Is there a gap in a qubit chain with the move 101 ↔ 110?

Each site of an infinite chain has the states |0⟩, |1⟩, and H = Σhᵢ, where hᵢ acts on 3 consecutive sites as 2P₁ + P₂, with orthogonal projectors on
P₁: |101⟩ − |110⟩
P₂: |111⟩
Bound Δ, the infimum of the positive spectrum over all finite defects and domain walls between zero-energy states.

All bounds are rounded outwards (lower ones down, upper ones up). The percentage width comes from the printed bounds.

The moves conserve the count N(1). Up to period 3, the repeating patterns on which no term acts are 0 and 001.

Upper bounds. H maps a finite defect in such patterns only to other shapes and positions of it, and any positive level among these is at least Δ. A search of hundreds of defects for low levels gave these examples:
- …000 11 000… and …000 101 000… form a closed class, which stays in place. On it H = [[1,−1], [−1,1]]. Here there is 1 zero mode, and the next level is 2.
- …000 111 000…, …000 1101 000…, …000 1011 000…, …000 10101 000… and …000 11001 000… form a closed class, which stays in place. On it H = [[2,−1,0,0,0], [−1,2,−1,0,0], [0,−1,2,−1,0], [0,0,−1,2,−1], [0,0,0,−1,1]]. Here the lowest level is at most 0.0810141.

On 4 sites, h₁+h₂ splits the strings on which it acts into connected classes:
0101 0110 (and 1 more with this spectrum): [[1,−1], [−1,1]], eigenvalues 0, 2
0111: 1
1011 1101 1110: [[1,−1,0], [−1,2,−1], [0,−1,2]], characteristic polynomial x³ − 5x² + 6x − 1, eigenvalues 0.198, 1.55, 3.25
1111: 2

On 5 sites, h₁+h₂+h₃ has these classes:
00101 00110 (and 2 more with this spectrum): [[1,−1], [−1,1]], eigenvalues 0, 2
00111: 1
01011 01101 01110: [[1,−1,0], [−1,2,−1], [0,−1,2]], characteristic polynomial x³ − 5x² + 6x − 1, eigenvalues 0.198, 1.55, 3.25
01111: 2
10101 10110 11001 11010 11100: [[2,−1,−1,0,0], [−1,2,0,−1,0], [−1,0,1,0,0], [0,−1,0,2,−1], [0,0,0,−1,2]], characteristic polynomial x⁵ − 9x⁴ + 28x³ − 35x² + 15x − 1, eigenvalues 0.0810, 0.690, 1.72, 2.83, …
10111 11011 11101 11110: [[2,−1,0,0], [−1,2,−1,0], [0,−1,3,−1], [0,0,−1,3]], characteristic polynomial (x − 2)(x − 3)(x² − 5x + 3), eigenvalues (5 − √13)/2, 2, 3, (5 + √13)/2
11111: 3

Lower bounds. Let εₘ be the least nonzero level of m consecutive terms with open ends. Terms more than 2 apart commute, so their products are ≥ 0, and ‖h‖ ≤ 2. Squaring the block and adding its translates, as Knabe did, then gives Δ ≥ (mεₘ − 2² × 2)/(m − 2), which no length below makes positive. More flexibly, a semidefinite program makes Σᵢⱼhᵢhⱼ/(m − |i − j|) − γΣhᵢ/m + Y⊗1 − 1⊗Y ≥ 0 on the block, where Y acts on the excited states of m − 1 terms, within each class of strings that they connect. Over all translates Y cancels and only distant products are missing, so H² ≥ γH and Δ ≥ γ.
m | largest matrix | εₘ ≥ | in the class of | unknowns in Y | γ | seconds
3 | 5 | 0.0810 | 10101 | 10 | fails (≈ −1.4) | 0.03
4 | 9 | 0.0810 | 010101 | 37 | fails (≈ −0.84) | 0.03
5 | 14 | 0.0810 | 0010101 | 117 | 0.0767 | 0.1
6 | 28 | 0.0810 | 00010101 | 378 | 0.0810140 | 0.3
7 | 48 | 0.0810 | 000010101 | – | not run | 0.07
8 | 90 | 0.0810 | 0000010101 | – | not run | 0.1
9 | 165 | 0.0810 | 00000010101 | – | not run | 0.2

What mattered at m = 6. Each version of that inequality is limited by a worst block state (uncertified), whose products at distance 0, 1, … add up to about the best γ, in units of its energy. With Y = 0 it has 18, 15, 21, 26, 11, 9% of its energy on successive terms (averaged over degenerate states), whereas Y forces equal shares.
version | % of its energy in the leading parts of h | products by distance | γ
Y = 0 | P₁: 87, P₂: 13 | 1.866, −0.960, −1.359, ≈0, ≈0, ≈0 | none
no products beyond distance 2 | P₁: 84, P₂: 16 | 1.843, −1.077, −0.874 | none
full | P₁: 64, P₂: 36 | 1.6437, −1.1548, −0.4079, ≈0, ≈0, ≈0 | 0.0810140

So 0.0810140 ≤ Δ ≤ 0.0810141, a width of under 0.001% of the upper bound.